The spatial extent of FCP from density matrices under an energy cap

FCP is linear, in the order F–C–P along z. It has F–C = 1.28 Å and C–P = 1.55 Å. Ĥ is the Coulomb Hamiltonian of 10 electrons (20 more are frozen) in 9 orbitals: 2π⁴ 9σ² 3π⁴ of Hartree–Fock (RHF) in cc-pVDZ, and the 4 virtual combinations closest to the STO-3G space. Its rounded integrals define a finite-basis problem, not the continuum one. Energies are in mEh, with totals counted from E(RHF) = −477.965 Eh. The Fock levels are 2π −760 (89% on F), 9σ −521 (84% on P), 3π −382 (53% on P), 4π 198 (49% on C), 10σ 371 (48% on C) and 11σ 802 (50% on C). Percentages are uncertified weights of orbitals on atoms and, below, of vectors in excitations i → a of the RHF determinant (only the largest are listed).

ψ is the lowest of 1386 ¹A₁ states (in C₂v), and A is the spatial extent, Σr² over the 10 active electrons, about the centre of nuclear charge (in a₀²). Operators are projected on these states. Enclose ⟨A⟩ in ψ by semidefinite programs over the 504 elements of the one- and two-electron density matrices, given the electron number N, the spin S and an upper bound U on the energy. Bounds are rounded outwards. Widths are taken from the printed bounds; other table entries, intermediate steps and diagnostics use unrounded values.

The one-electron matrix of A has the rounded eigenvalues 3.68 (×2), 3.9, 5.87, 9.39 (×2), 11.34 (×2), 13.91. Filling the unrounded ones from either end with 5 pairs gives A₋ = 53 ≤ A ≤ A₊ = 110.8. Shell by shell, RHF gives 4×10.637 (2π) + 2×12.273 (9σ) + 4×7.299 (3π) ≈ 96.29. Every state has ⟨O†O⟩ ≥ 0 for O ~ aa (D), a†a† (Q) and a†a (G), and ⟨O†O + OO†⟩ ≥ 0 for aaa (T1) and a†aa (T2). For O ~ a†a that keep its spin and spatial symmetry, the eigenstate ψ also obeys 9 Brillouin equations ⟨[Ĥ, O]⟩ = 0 (B) and, being the lowest, stability, ⟨[O†, [Ĥ, O]]⟩ ≥ 0 (St). So ⟨A⟩ lies between the extremes of A over all density matrices that pass these tests and have ⟨Ĥ⟩ ≤ U; no gap is needed. With U = −85.68, from full CI, verified dual solutions give these intervals, whose widths are in units of 0.392, the distance from RHF's 96.291 to the uncertified true 95.899:
conditions | largest block | seconds | energy ≥ | ⟨A⟩ | width
D and occupations ≤ 2 | 18 | 0.67 | −6825 | [63.7, 110.8] | 120
DQ | 18 | 0.97 | −678 | [74.5, 101.3] | 68
DQG | 27 | 2.3 | −96 | [94.2, 97.3] | 7.9
DQG + B | 27 | 2.0 | −96 | [95.27, 96.12] | 2.2
DQG + T1 + T2 | 189 | 78 | −86.51 | [95.47, 96.30] | 2.1
DQG + T1 + T2 + B | 189 | 79 | −86.51 | [95.78, 95.99] | 0.54

B removes 73% of the DQG width. It cannot raise the energy bound, since the relaxed set is closed under orbital rotations. T1 and T2 take the distance from that bound to U from 10.32 to 0.83, for which a square-root law predicts a width of 3.1×√(0.83/10.32) ≈ 0.88; it is 0.83. Keeping occupations between 0 and 2, DQG + B gives [95.1, 96.2] without D, [94.6, 96.2] without Q and [74.9, 96.8] without G.

On states of this N and S, with the squares O†O sorted by O's spin, the DQG certificates read, with rounded multipliers, A − 94.2 ⪰ 0.0737(U − Ĥ) + squares, whose mean in ψ includes 68% from singlet G, 8.6% from singlet Q and 8.5% from triplet G; and 97.3 − A ⪰ 0.0686(U − Ĥ) + squares, whose mean in ψ includes 66% from singlet G, 15% from triplet G and 8.3% from singlet Q. DQG's extreme one-electron density matrices (uncertified) differ most in:
element | of A | at the minimum | in ψ | at the maximum
9σ–10σ | 2.13 | −0.117 | −0.036 | 0.022
9σ–11σ | 2.98 | −0.055 | −0.001 | 0.055
2π–4π | 1.56 | −0.068 | −0.011 | 0.026
3π–4π | 2.49 | −0.033 | 0.005 | 0.057
The minimum has |⟨[Ĥ, O]⟩| = 170 for the rotation of 9σ into 11σ, and a violated doublet T2 condition, led by a†(9σ) a(9σ) a(4π). The maximum has |⟨[Ĥ, O]⟩| = 160 for the rotation of 9σ into 11σ, and a violated doublet T2 condition, led by a†(10σ) a(4π) a(3π).

Looser caps give these intervals, beside the extremes over genuine states under the same cap:
cap U | all ¹A₁ states (uncertified) | DQG | DQG + B | DQG + B + St
none | – | [53.0, 110.8] | [56.2, 100.3] | [72.7, 97.9]
0 (RHF) | [91.5, 99.9] | [91.0, 100.1] | [93.7, 96.8] | [93.7, 96.7]
−79.8 (CISD) | [94.8, 97.0] | [93.8, 97.6] | [95.1, 96.2] | [95.1, 96.2]
−85.68 (full CI) | [95.877, 95.920] | [94.2, 97.3] | [95.27, 96.12] | [95.27, 96.12]

Under the RHF and CISD caps, DQG + B gives a narrower interval than perfect knowledge of which density matrices belong to states would. With no cap, B and St leave 44% of DQG's interval, and B alone 76%. The RHF value, 96.291, is first excluded by DQG + B, and DQG + T1 + T2 + B proves that correlation in this space lowers ⟨A⟩ by 0.30 to 0.52 a₀².